Diamagnetism and the Landau bound combined

(a) A particle in the plane has H = Π² + V, where Π = p − A and ħ = 2m = 1. The field curl A is B = 2r² + 4, and V = 2r⁴. Enclose its lowest energy E₀ over all angular momenta.
(b) As in (a), with V = 3r⁴.
(c) As in (a), with V = 4r⁴.

Bounds are rounded outwards (lower ones down, upper ones up). Gaps and percentages come from the rounded numbers as printed.

(a) As [Π₁, Π₂] = iB, Π² − B is a square. By the diamagnetic inequality also Π² ≥ div W − W² for any radial field W, with div W = W′ + W/r. Mixing them in shares θ and 1 − θ gives H ≥ U = V + θB + (1 − θ)(div W − W²).

θ = 1 has U = 2r⁴ + 2r² + 4, and so E₀ ≥ 4.

θ = 0 with W = r²/2 + 3r/2 has
  U = 2r⁴ + (−r⁴/4 − 3r³/2 − 9r²/4 + 3r/2 + 3) = 7r⁴/4 − 3r³/2 − 9r²/4 + 3r/2 + 3
  U − 9/4 = 7r⁴/4 − 3r³/2 − 9r²/4 + 3r/2 + 3/4 = r(r − 7/6)²(7r/4 + 31/12) + (67/48)(r − 13/18)² + 341/15552 ≥ 0
so E₀ ≥ 9/4 = 2.25.

θ = 9/10 with W = r² + 5r has
  U = 2r⁴ + (9/10)(2r² + 4) + (1/10)(−r⁴ − 10r³ − 25r² + 3r + 10) = 19r⁴/10 − r³ − 7r²/10 + 3r/10 + 23/5
  U − 113/25 = 19r⁴/10 − r³ − 7r²/10 + 3r/10 + 2/25 = r(r − 2/3)²(19r/10 + 23/15) + (1/2)(r − 2/5)² + r/54 ≥ 0
so E₀ ≥ 113/25 = 4.52.

Upper bound. Take A azimuthal, of size r³/2 + 2r. Radial states see the potential r⁶/4 + 4r⁴ + 4r². The state ψ = e^(−ar²/2) has ⟨rⁿ⁺²⟩/⟨rⁿ⟩ = (n + 2)/(2a), and kinetic energy a. So ⟨H⟩ = a + 3/(2a³) + 8/a² + 4/a, which has a minimum near a = 3.10, and a = 3 gives E₀ ≤ 3 + 1/18 + 8/9 + 4/3 = 95/18 < 5.28.

So 4.52 ≤ E₀ ≤ 5.28, a gap of 16% of ⟨Π²⟩ (4.84). Numerically (uncertified) E₀ ≈ 5.243. On the same scale the lower bounds 4.00, 2.25 and 4.52 miss it by 26%, 62% and 15%, and the upper by 0.76%.

(b) θ = 1 has U = 3r⁴ + 2r² + 4, and so E₀ ≥ 4.

θ = 0 with W = r²/2 + 3r/2 has
  U = 3r⁴ + (−r⁴/4 − 3r³/2 − 9r²/4 + 3r/2 + 3) = 11r⁴/4 − 3r³/2 − 9r²/4 + 3r/2 + 3
  U − 3 = 11r⁴/4 − 3r³/2 − 9r²/4 + 3r/2 = r(r − 2/3)²(11r/4 + 7/6) + r(r − 23/24)² + 109r/1728 ≥ 0
so E₀ ≥ 3.

θ = 3/4 with W = r²/2 + 7r/2 has
  U = 3r⁴ + (3/4)(2r² + 4) + (1/4)(−r⁴/4 − 7r³/2 − 49r²/4 + 3r/2 + 7) = 47r⁴/16 − 7r³/8 − 25r²/16 + 3r/8 + 19/4
  U − 23/5 = 47r⁴/16 − 7r³/8 − 25r²/16 + 3r/8 + 3/20 = (r − 3/5)²(47r²/16 + 53r/20 + 253/5600) + (2883/5600)(r − 79/155)² ≥ 0
so E₀ ≥ 23/5 = 4.6.

Upper bound. Take A azimuthal, of size r³/2 + 2r. Radial states see the potential r⁶/4 + 5r⁴ + 4r². The state ψ = e^(−ar²/2) has ⟨rⁿ⁺²⟩/⟨rⁿ⟩ = (n + 2)/(2a), and kinetic energy a. So ⟨H⟩ = a + 3/(2a³) + 10/a² + 4/a, which has a minimum near a = 3.25, and a = 7/2 gives E₀ ≤ 7/2 + 12/343 + 40/49 + 8/7 = 3769/686 < 5.495.

So 4.600 ≤ E₀ ≤ 5.495, a gap of 18% of ⟨Π²⟩ (4.88). Numerically (uncertified) E₀ ≈ 5.4370. On the same scale the lower bounds 4.000, 3.000 and 4.600 miss it by 29%, 50% and 17%, and the upper by 1.2%.

(c) θ = 1 has U = 4r⁴ + 2r² + 4, and so E₀ ≥ 4.

θ = 0 with W = 2r²/3 + 5r/3 has
  U = 4r⁴ + (−4r⁴/9 − 20r³/9 − 25r²/9 + 2r + 10/3) = 32r⁴/9 − 20r³/9 − 25r²/9 + 2r + 10/3
  U − 10/3 = 32r⁴/9 − 20r³/9 − 25r²/9 + 2r = r(r − 2/3)²(32r/9 + 14/27) + 2r(r − 11/12)² + 173r/1944 ≥ 0
so E₀ ≥ 10/3 > 3.33.

θ = 3/4 with W = r² + 7r/2 has
  U = 4r⁴ + (3/4)(2r² + 4) + (1/4)(−r⁴ − 7r³ − 49r²/4 + 3r + 7) = 15r⁴/4 − 7r³/4 − 25r²/16 + 3r/4 + 19/4
  U − 47/10 = 15r⁴/4 − 7r³/4 − 25r²/16 + 3r/4 + 1/20 = (r − 3/5)²(15r²/4 + 275r/108 + 5/36) + 11r³/54 + r²/240 ≥ 0
so E₀ ≥ 47/10 = 4.7.

Upper bound. Take A azimuthal, of size r³/2 + 2r. Radial states see the potential r⁶/4 + 6r⁴ + 4r². The state ψ = e^(−ar²/2) has ⟨rⁿ⁺²⟩/⟨rⁿ⟩ = (n + 2)/(2a), and kinetic energy a. So ⟨H⟩ = a + 3/(2a³) + 12/a² + 4/a, which has a minimum near a = 3.39, and a = 7/2 gives E₀ ≤ 7/2 + 12/343 + 48/49 + 8/7 = 3881/686 < 5.66.

So 4.70 ≤ E₀ ≤ 5.66, a gap of 19% of ⟨Π²⟩ (4.93). Numerically (uncertified) E₀ ≈ 5.615. On the same scale the lower bounds 4.00, 3.33 and 4.70 miss it by 33%, 46% and 19%, and the upper by 0.91%.